The ground-state spin of Mn₈ as a pair of butterflies linked at the wing tips

Sites 1, 2, 5, 6 are Mn³⁺ (s = 2); sites 3, 4, 7, 8 are Mn⁴⁺ (s = 3/2). H = Σ J Sᵢ·Sⱼ over 12 bonds (model values, cm⁻¹):
J = 60 on 1–3, 1–4, 2–3, 2–4, 5–7, 5–8, 6–7, 6–8
J = 30 on 3–7, 4–8
J = 12 on 1–2, 5–6
Without diagonalizing, which total spin from 0 to 14 has the least energy E(S)? M is the total Sᶻ.

Bounds are rounded outwards (lower ones down, upper ones up) unless marked “about”. Differences and the percentage come from the printed bounds.

Lieb–Mattis fails on the loop 1–2–3–1, with its 3 antiferromagnetic bonds. A best collinear state turns 3, 4, 5, 6 down and frustrates 1–2, 5–6, for an energy −1671 + 2×96 = −1479 and |M| = 0.

S(A) sums the spins on the sites A, and a ⊗ b → c gives the sizes of two spins and of their sum. In a coupled state Sᵢ acts as gᵢS(A) (projection theorem), with g = 1 at first. Joining A to B adds the energy K times the product S(A)·S(B), where K = Σ J gᵢgⱼ over the bonds between them:
  Align S(1,2) to 4: g = 1/2, inner bonds 12×4 = 48.
  Align S(3,4) to 3: g = 1/2.
  Align S(5,6) to 4: g = 1/2, inner bonds 12×4 = 48.
  Align S(7,8) to 3: g = 1/2.
  S(1,2) with S(3,4), 4 ⊗ 3 → 1: product (2 − 20 − 12)/2 = −15, K = 4×60×(1/2)×(1/2) = 60, energy −900; g scales by (20 − 15)/2 = 5/2 and −3/2.
  S(1,2,3,4) with S(5,6), 1 ⊗ 4 → 3: product (12 − 2 − 20)/2 = −5, K = 0, energy 0; g scales by (2 − 5)/12 = −1/4 and 5/4.
  S(1…6) with S(7,8), 3 ⊗ 3 → 0: product (0 − 12 − 12)/2 = −12, K = 2×30×(3/16)×(1/2) + 4×60×(1/2)×(5/8) = 80.625, energy −967.5.
So min E ≤ 2×48 − 900 − 967.5 = −1771.5, with S = 0. A matrix-product state certifies E(0) ≤ −1798.1. Any sector with a lower bound above that is out.

Split H − 123M into solvable pieces, whose minima add up to a lower bound. M′ is a piece's own M:
  15 S₃·S₇ − 15M′ is least at 3/2 ⊗ 3/2 → 0: 15×(−3.75) − 15×0 = −56.25; likewise S₄·S₈
  7.5 S₃·S(1,2,7) is least at 3/2 ⊗ 11/2 → 4: 7.5×(−9.75) = −73.125; likewise S₄·S(1,2,8), S₇·S(3,5,6) and S₈·S(4,5,6)
  3 S(1,2,3)² − 15M′ is least at spin 3/2: 3×3.75 − 15×(3/2) = −11.25; likewise S(1,2,4)², S(5,6,7)² and S(5,6,8)²
  46.5 S(1,2)·S(3,4) − 93M′ is least at 4 ⊗ 3 → 1: 46.5×(−15) − 93×1 = −790.5; likewise S(5,6)·S(7,8)
Bonds in several pieces get their full J: 2×6 = 12 on 1–2; 46.5 + 7.5 + 6 = 60 on 1–3; 15 + 2×7.5 = 30 on 3–7 (and bonds equivalent by symmetry). The pieces' fields total 93 + 2×15 = 123 on every site. Subtract the squares' s(s+1) terms, 189. The sum is −2×56.25 − 4×73.125 − 4×11.25 − 2×790.5 − 189 = −2220, so at M = S, E(S) ≥ −2220 + 123S. That reaches −1798.1 at S ≈ 3.43, and excludes S ≥ 4.

A moment bound minimizes ⟨H⟩ requiring only ⟨O†O⟩ ≥ 0 for spin polynomials O of a given degree (at degree 3, scalars and vectors on connected sites), and that S² acts as S(S+1) in the moments used. Optimality adds two facts about a sector's lowest state: ⟨[H, Sᵢ·Sⱼ×Sₖ]⟩ = 0, and ⟨[O, [H, O]]⟩ ≥ 0 for O = Σ c Sᵢ·Sⱼ. Certified bounds on E(S) (costs are for S = 0), with a dash where one wasn't run:
S | multiplets | degree 1 (7 moments, <0.1 s) ≥ | degree 2 (67, <0.1 s) ≥ | + optimality (67, 0.2 s) ≥ | + degree 3 (227, 0.3 s) ≥ | trial ≤
0 | 600 | −2357.9 | −1799.4 | −1799.1 | −1798.2 | −1798.1
1 | 1684 | −2336.2 | −1784.6 | −1784.5 | −1782.4 | −1781.8
2 | 2456 | −2290.7 | −1752.6 | – | – | –
3 | 2810 | −2217.6 | −1683.1 | – | – | –
The spins not listed are already excluded.

Degree 1 removes none; degree 2 removes S = 1, 2 and 3. E(0) is enclosed to 0.1 cm⁻¹ (0.0056% of 1798.1). So the ground state has S = 0, as the collinear state suggests. The lowest level of another spin lies between −1782.4 + 1798.1 = 15.7 and −1781.8 + 1798.2 = 16.4 cm⁻¹ higher. In H − hM, no higher spin crosses before h = 15.7 cm⁻¹, about 17 T at g = 2 (0.9337 cm⁻¹ per tesla).

Uncertified, symmetrized ⟨Sᵢ·Sⱼ⟩ at S = 0 in the last relaxation (trial state in brackets), for one bond of each symmetry class: 4.00 (4.00) on 1–2, −3.71 (−3.71) on 1–3, −1.91 (−1.91) on 3–7.